12 repelling beads joined by 14 springs into two beads bridged by strands of 1, 4, 4 and 5 springs

Classical beads a to l move in three dimensions. Each of the springs ab, ae, bc, bh, bl, cd, cf, ci, de, fg, gh, ij, jk, kl has the energy r²/2, and each of the 66 pairs of beads adds 1/r, r being their distance. Springs can cross. Enclose the lowest energy E₀.

Bounds are rounded outwards (lower ones down, upper ones up), the best c down, and energies in other dimensions up. Gaps come from the printed bounds.

For any w > 0, 1/r ≥ m(w) − wr²/2 with m = (3/2)w^(1/3), and equality at w = 1/r³. Giving each pair a weight w leaves Σ m(w) plus a quadratic form in the positions, with the matrix Ω = L − L(w), where L is the springs' graph Laplacian and L(w) that of the weights. So Ω ⪰ 0 proves E₀ ≥ Σ m(w).

Equal weights. The degrees are 2, 4, 4, 2, 2, 2, 2, 2, 2, 2, 2, 2, and det(λ − L) = λ(λ − 1)(λ − 2)²(λ − 3)(λ² − 4λ + 2)(λ² − 5λ + 2)(λ³ − 11λ² + 36λ − 34). Its lowest nonzero root, 0.4384, must cover the eigenvalue 12w of L(w), so w = 0.03653 (rounded down) and E₀ ≥ 32.84.

Paths. There are 14, 22, 21, 9 pairs at graph distances D = 1, 2, 3, 4. Try w = c/D³. By Cauchy–Schwarz a pair's r² is at most D times the sum of r² along a shortest path, so it loads each spring there by c/D², shared equally among such paths. The loads, divided by c, are
bc: 1 + 6/4 + (15/2)/9 + 2/16 = 3.4583
bl ci: 1 + 4/4 + (15/2)/9 + 4/16 = 3.0833
ab bh cd cf: 1 + 4/4 + 6/9 + (5/2)/16 = 2.8229
ij kl: 1 + 2/4 + (7/2)/9 + 4/16 = 2.1389
ae de fg gh: 1 + 2/4 + 2/9 + (3/2)/16 = 1.816
jk: 1 + 2/4 + (3/2)/9 + 2/16 = 1.7917
Loads up to 1 keep Ω ⪰ 0, so c ≈ 0.2892. The unrounded c gives m ≈ 0.9919, 0.4960, 0.3306, 0.2480 and E₀ ≥ 33.97. Testing Ω directly allows c = 0.4504, for 39.38.

Free weights. E is convex in the Gram matrix of the beads, so its minimum in 11 dimensions is easy to find, and its unrounded distances give the best w, here rounded down.
pairs | D | r | w | m
ab bh cd cf | 1 | 1.501 | 0.295 | 0.9985
ae de fg gh | 1 | 1.241 | 0.523 | 1.2085
bc | 1 | 1.562 | 0.262 | 0.9598
bl ci | 1 | 1.586 | 0.25 | 0.9449
ij kl | 1 | 1.324 | 0.43 | 1.1322
jk | 1 | 1.247 | 0.516 | 1.2031
ac bd bf ch | 2 | 2.287 | 0.0835 | 0.6556
ad fh | 2 | 1.907 | 0.144 | 0.7862
ah df | 2 | 2.522 | 0.0623 | 0.5946
al di fi hl | 2 | 2.655 | 0.0534 | 0.5649
be bg ce cg | 2 | 2.416 | 0.0709 | 0.6208
bi cl | 2 | 2.511 | 0.0631 | 0.5972
bk cj | 2 | 2.715 | 0.0499 | 0.5522
ik jl | 2 | 2.186 | 0.0956 | 0.6859
af dh | 3 | 3.161 | 0.0316 | 0.4742
ag dg ef eh | 3 | 3.358 | 0.0264 | 0.4466
ai dl fl hi | 3 | 3.417 | 0.025 | 0.4386
ak dj fj hk | 3 | 3.741 | 0.019 | 0.4003
bj ck | 3 | 3.052 | 0.0351 | 0.4911
ei el gi gl | 3 | 3.572 | 0.0219 | 0.4197
il | 3 | 2.428 | 0.0698 | 0.6176
aj dk fk hj | 4 | 4.046 | 0.015 | 0.3699
eg | 4 | 3.861 | 0.0173 | 0.3879
ej ek gj gk | 4 | 4.427 | 0.0115 | 0.3386
Ω has the diagonal 0.722, 2.441, 2.441, 0.722, 0.675, 0.722, 0.675, 0.722, 0.891, 0.782, 0.782, 0.891, and exact elimination finds only the positive pivots 0.722, 1.75, 2.19, 0.478, 0.03, 0.408, 0.168, 0.006, 0.173, 0.01, 0.01. So E₀ ≥ 41.533. Weights of 14 digits (0.01 s) give 41.556615, and with the best of 150 descents in 3D,
41.556615 ≤ E₀ ≤ 41.556616.

Relative to the upper bound, the gap is 21% with equal weights, 18% with paths, 5.2% with the best c and under 0.0001% with free weights. The relaxed optimum spans 3 dimensions (numerically), with Σx² = 24.2, 13.8, 8.58 along its principal axes. The best energies found in 1D (54.7348) and in 2D (43.1445) obey the same bound.